Local energies for the transverse-field Ising model on a star with five arms

The bonds ⟨ij⟩ are 1–2, 1–3, 1–4, 1–5, 1–6. With Pauli matrices, H = Σ J ZᵢZⱼ − Σ h Xᵢ. Enclose the lowest eigenvalue E₀ for
  (a) J = −1; h = 3 on site 1 and 4 elsewhere
  (b) J = 1; h = 2
  (c) J = −1; h = 1 on site 1 and 2 elsewhere

Bounds are rounded outwards (lower ones down, upper ones up). Percentages come from the rounded numbers as printed.

(a) No off-diagonal element is positive, so by Perron–Frobenius some ground state is nonnegative and has every symmetry. Up to the site permutations (2 3 4 5 6) and (2 3), and flipping all spins, the amplitudes (with their weights) are ψ₁ on ↑↑↑↑↑↑ (2), ψ₂ on ↓↑↑↑↑↑ (2), ψ₃ on ↑↓↑↑↑↑ (10), ψ₄ on ↓↓↑↑↑↑ (10), ψ₅ on ↑↓↓↑↑↑ (20), ψ₆ on ↓↓↓↑↑↑ (20). The weight w counts the configurations that share an amplitude. H is symmetric for the squared norm Σ wψ², and ⟨H⟩ = Σ wψ(Hψ)/Σ wψ². On the amplitudes, H acts as
  (Hψ)₁ = −5ψ₁ − 3ψ₂ − 20ψ₃
  (Hψ)₂ = −3ψ₁ + 5ψ₂ − 20ψ₄
  (Hψ)₃ = −4ψ₁ − 3ψ₃ − 3ψ₄ − 16ψ₅
  (Hψ)₄ = −4ψ₂ − 3ψ₃ + 3ψ₄ − 16ψ₆
  (Hψ)₅ = −8ψ₃ − ψ₅ − 15ψ₆
  (Hψ)₆ = −8ψ₄ − 15ψ₅ + ψ₆
The row sums are −28, −18, −26, −20, −24, −22, so E₀ ≥ −28 (Gershgorin).

For any positive ψ, the lowest level is a weighted average of the entry-by-entry ratios Hψ/ψ, as the overlap of ψ with that nonnegative ground state shows. So the least ratio is a lower bound (Barta), while ⟨H⟩ is an upper bound. ψ = (19, 10, 16, 11, 14, 12) gives Hψ = (−445, −227, −381, −247, −322, −286), with ratios of about −23.42, −22.7, −23.81, −22.45, −23, −23.83. The least gives E₀ ≥ −143/6 ≥ −23.8334, and ⟨H⟩ = (−16910 − 4540 − 60960 − 27170 − 90160 − 68640)/(722 + 200 + 2560 + 1210 + 3920 + 2880) ≤ −23.3536.

ψ = (82, 41, 69, 45, 59, 51) gives Hψ = (−1913, −941, −1614, −1052, −1376, −1194), with ratios of about −23.33, −22.95, −23.39, −23.38, −23.32, −23.41. The least gives E₀ ≥ −398/17 ≥ −23.4118, and ⟨H⟩ = (−313732 − 77162 − 1113660 − 473400 − 1623680 − 1217880)/(13448 + 3362 + 47610 + 20250 + 69620 + 52020) ≤ −23.3605.

Hence −23.4118 ≤ E₀ ≤ −23.3605, a gap of 0.28% of the trial energy's depth below the best unsymmetrized configuration (at −5). Numerically (uncertified) E₀ ≈ −23.3607, so the lower bound has over 99% of the slack.

(b) Now
  (Hψ)₁ = 5ψ₁ − 2ψ₂ − 10ψ₃
  (Hψ)₂ = −2ψ₁ − 5ψ₂ − 10ψ₄
  (Hψ)₃ = −2ψ₁ + 3ψ₃ − 2ψ₄ − 8ψ₅
  (Hψ)₄ = −2ψ₂ − 2ψ₃ − 3ψ₄ − 8ψ₆
  (Hψ)₅ = −4ψ₃ + ψ₅ − 8ψ₆
  (Hψ)₆ = −4ψ₄ − 8ψ₅ − ψ₆
The row sums are −7, −17, −9, −15, −11, −13, so E₀ ≥ −17.

ψ = (3, 5, 3, 4, 3, 3) gives Hψ = (−25, −71, −29, −52, −33, −43), with ratios of about −8.33, −14.2, −9.67, −13, −11, −14.33. The least gives E₀ ≥ −43/3 ≥ −14.3334, and ⟨H⟩ = (−150 − 710 − 870 − 2080 − 1980 − 2580)/(18 + 50 + 90 + 160 + 180 + 180) = −1395/113 ≤ −12.3451.

ψ = (6, 17, 6, 12, 7, 9) gives Hψ = (−64, −217, −74, −154, −89, −113), with ratios of about −10.67, −12.76, −12.33, −12.83, −12.71, −12.56. The least gives E₀ ≥ −77/6 ≥ −12.8334, and ⟨H⟩ = (−768 − 7378 − 4440 − 18480 − 12460 − 20340)/(72 + 578 + 360 + 1440 + 980 + 1620) ≤ −12.6467.

ψ = (24, 78, 26, 55, 31, 40) gives Hψ = (−296, −988, −328, −693, −393, −508), with ratios of about −12.33, −12.67, −12.62, −12.6, −12.68, −12.7. The least gives E₀ ≥ −127/10 = −12.7, and ⟨H⟩ = (−14208 − 154128 − 85280 − 381150 − 243660 − 406400)/(1152 + 12168 + 6760 + 30250 + 19220 + 32000) ≤ −12.6521.

Hence −12.7 ≤ E₀ ≤ −12.6521, a gap of 0.63% of the trial energy's depth below the best unsymmetrized configuration (at −5). Numerically E₀ ≈ −12.6524, so the lower bound has over 99% of the slack.

(c) Now
  (Hψ)₁ = −5ψ₁ − ψ₂ − 10ψ₃
  (Hψ)₂ = −ψ₁ + 5ψ₂ − 10ψ₄
  (Hψ)₃ = −2ψ₁ − 3ψ₃ − ψ₄ − 8ψ₅
  (Hψ)₄ = −2ψ₂ − ψ₃ + 3ψ₄ − 8ψ₆
  (Hψ)₅ = −4ψ₃ − ψ₅ − 7ψ₆
  (Hψ)₆ = −4ψ₄ − 7ψ₅ + ψ₆
The row sums are −16, −6, −14, −8, −12, −10, so E₀ ≥ −16.

ψ = (6, 2, 4, 2, 3, 3) gives Hψ = (−72, −16, −50, −26, −40, −26), with ratios of about −12, −8, −12.5, −13, −13.33, −8.67. The least gives E₀ ≥ −40/3 ≥ −13.3334, and ⟨H⟩ = (−864 − 64 − 2000 − 520 − 2400 − 1560)/(72 + 8 + 160 + 40 + 180 + 180) = −11.575.

ψ = (15, 4, 10, 4, 7, 5) gives Hψ = (−179, −35, −120, −46, −82, −60), with ratios of about −11.93, −8.75, −12, −11.5, −11.71, −12. The least gives E₀ ≥ −12, and ⟨H⟩ = (−5370 − 280 − 12000 − 1840 − 11480 − 6000)/(450 + 32 + 1000 + 160 + 980 + 500) ≤ −11.8417.

ψ = (86, 19, 57, 22, 39, 28) gives Hψ = (−1019, −211, −677, −253, −463, −333), with ratios of about −11.85, −11.11, −11.88, −11.5, −11.87, −11.89. The least gives E₀ ≥ −333/28 ≥ −11.8929, and ⟨H⟩ = (−175268 − 8018 − 385890 − 55660 − 361140 − 186480)/(14792 + 722 + 32490 + 4840 + 30420 + 15680) ≤ −11.8496.

Hence −11.8929 ≤ E₀ ≤ −11.8496, a gap of 0.63% of the trial energy's depth below the best unsymmetrized configuration (at −5). Numerically E₀ ≈ −11.8506, so the lower bound has 98% of the slack.